Seven quantum particles joined as a network of 12 bonds: bounds from springs

Seven distinguishable particles of mass 1, except that number 6 has mass 4, move in the one-dimensional continuum at zero total momentum. They are bonded along 12, 15, 17, 23, 27, 34, 37, 45, 46, 47, 56, 57, and H = Σpᵢ²/2mᵢ + Σ_bonds v(r), with ħ = 1. Bound the ground-state energy E for v = ln r and v = r.

Bounds are rounded outwards (lower ones down, upper ones up), and the constants in their formulas in the safe direction. Percentages come from the printed numbers.

If the kinetic energy is at least Σap², with each p conjugate to its bond, then E is at least the sum of the lowest levels e(a) of ap² + v. The naive split divides each particle's 1/2m equally among its bonds. Any springs kr²/2 on the bonds give a split that wastes nothing: if their ground state has ⟨r²⟩ = (1/2)D on a bond, then a = kD²/2 and p = Σₗ⟨rₗ·r⟩pₗ/⟨r²⟩ (optimized Hall–Post). In the tables D, a and e are rounded down in turn, and sums count each bond of a row. For k = 1 the normal modes' z = ω² solve (z² − 8z + 14)(2z⁴ − 29z³ + 141z² − 253z + 110) = 0, and are 0.627, 2.59, 3.04, 4.73, 5.41, 6.10, so Σω = ΣD ≈ 11.12.
bonds | naive a | D | a
12, 23 | 1/6 + 1/6 = 1/3 | 1.02915 | 0.52957
15, 34 | 1/6 + 1/8 = 7/24 | 0.99387 | 0.49388
17, 37 | 1/6 + 1/10 = 4/15 | 0.93303 | 0.43527
27 | 1/6 + 1/10 = 4/15 | 0.93342 | 0.43563
45 | 1/8 + 1/8 = 1/4 | 0.91580 | 0.41934
46, 56 | 1/8 + 1/16 = 3/16 | 0.78694 | 0.30963
47, 57 | 1/8 + 1/10 = 9/40 | 0.89012 | 0.39615

For v = ln r, scaling gives e(a) ≥ −0.529838 + (ln a)/2. The best springs obey k ∝ 1/D, solved by iteration (0.07 s) and rounded.
bond | naive e | e at k = 1 | tuned k | D | a | e
12 (×2) | −1.0792 | −0.8477 | 0.66 | 1.23820 | 0.50593 | −0.8706
15 (×2) | −1.1460 | −0.8826 | 0.71 | 1.15239 | 0.47144 | −0.9059
17 (×2) | −1.1908 | −0.9458 | 0.75 | 1.08653 | 0.44270 | −0.9373
27 | −1.1908 | −0.9454 | 0.74 | 1.09794 | 0.44602 | −0.9336
45 | −1.2230 | −0.9644 | 0.81 | 1.00111 | 0.40589 | −0.9807
46 (×2) | −1.3669 | −1.1161 | 1 | 0.81460 | 0.33178 | −1.0815
47 (×2) | −1.2757 | −0.9929 | 0.82 | 0.99311 | 0.40436 | −0.9826
Summing over bonds gives E ≥ −14.5310 (naive), −11.4800 (k = 1) and −11.4701 (tuned k). Parabolas α + 6.02 kr²/2 that touch v lie above it, so envelope theory gives Σα + (1/2)Σω ≤ −15.2704 + 4.8910 × √6.02, and E ≤ −3.2699. A Gaussian with variances sD has ⟨H⟩ ≤ 1.2228/s + 6 ln s − 7.3483, so E ≤ −10.8919 at s = 0.204. Write it as exp(−ρ²/4s). Any function of this hyperradius ρ sees at most −0.81520∇² + 12 ln ρ − 17.043 in 6 dimensions, the operator that reproduces those terms, so E ≤ −11.0459.
Thus −11.4701 ≤ E ≤ −11.0459. Relative to ⟨T⟩ = 6, the three splits fall short by 58%, 7.2% and 7.1%, and the envelope misses by 130%. Tuning the springs closes 2% of the gap left at k = 1.

For v = r, scaling gives e(a) ≥ 1.01879 a^(1/3). The best springs obey k ∝ 1/√D, solved by iteration (0.07 s) and rounded.
bond | naive e | e at k = 1 | tuned k | D | a | e
12 (×2) | 0.7063 | 0.824250 | 0.85 | 1.10524 | 0.51916 | 0.818813
15 (×2) | 0.6756 | 0.805301 | 0.87 | 1.05376 | 0.48302 | 0.799355
17 (×2) | 0.6557 | 0.772095 | 0.9 | 0.98825 | 0.43948 | 0.774576
27 | 0.6557 | 0.772308 | 0.9 | 0.99112 | 0.44204 | 0.776077
45 | 0.6417 | 0.762558 | 0.92 | 0.94886 | 0.41415 | 0.759399
46 (×2) | 0.5831 | 0.689232 | 1 | 0.79773 | 0.31818 | 0.695518
47 (×2) | 0.6196 | 0.748234 | 0.93 | 0.92791 | 0.40037 | 0.750882
Summing over bonds gives E ≥ 7.7780 (naive), 9.213090 (k = 1) and 9.213764 (tuned k). Parabolas α + 1.84 kr²/2 that touch v lie above it, so envelope theory gives Σα + (1/2)Σω ≤ 3.5932 + 5.2889 × √1.84, and E ≤ 10.7675. A Gaussian with variances sD has ⟨H⟩ ≤ 1.3223/s + 9.4362 √s, so E ≤ 9.2629 at s = 0.428. Functions of its hyperradius see at most −0.88154∇² + 4.0155 ρ in 6 dimensions, so E ≤ 9.2475.
Thus 9.213764 ≤ E ≤ 9.2475. Relative to the best upper bound, the three splits fall short by 16%, 0.37% and 0.36%, and the envelope misses by 16%. Tuning the springs closes 2% of the gap left at k = 1.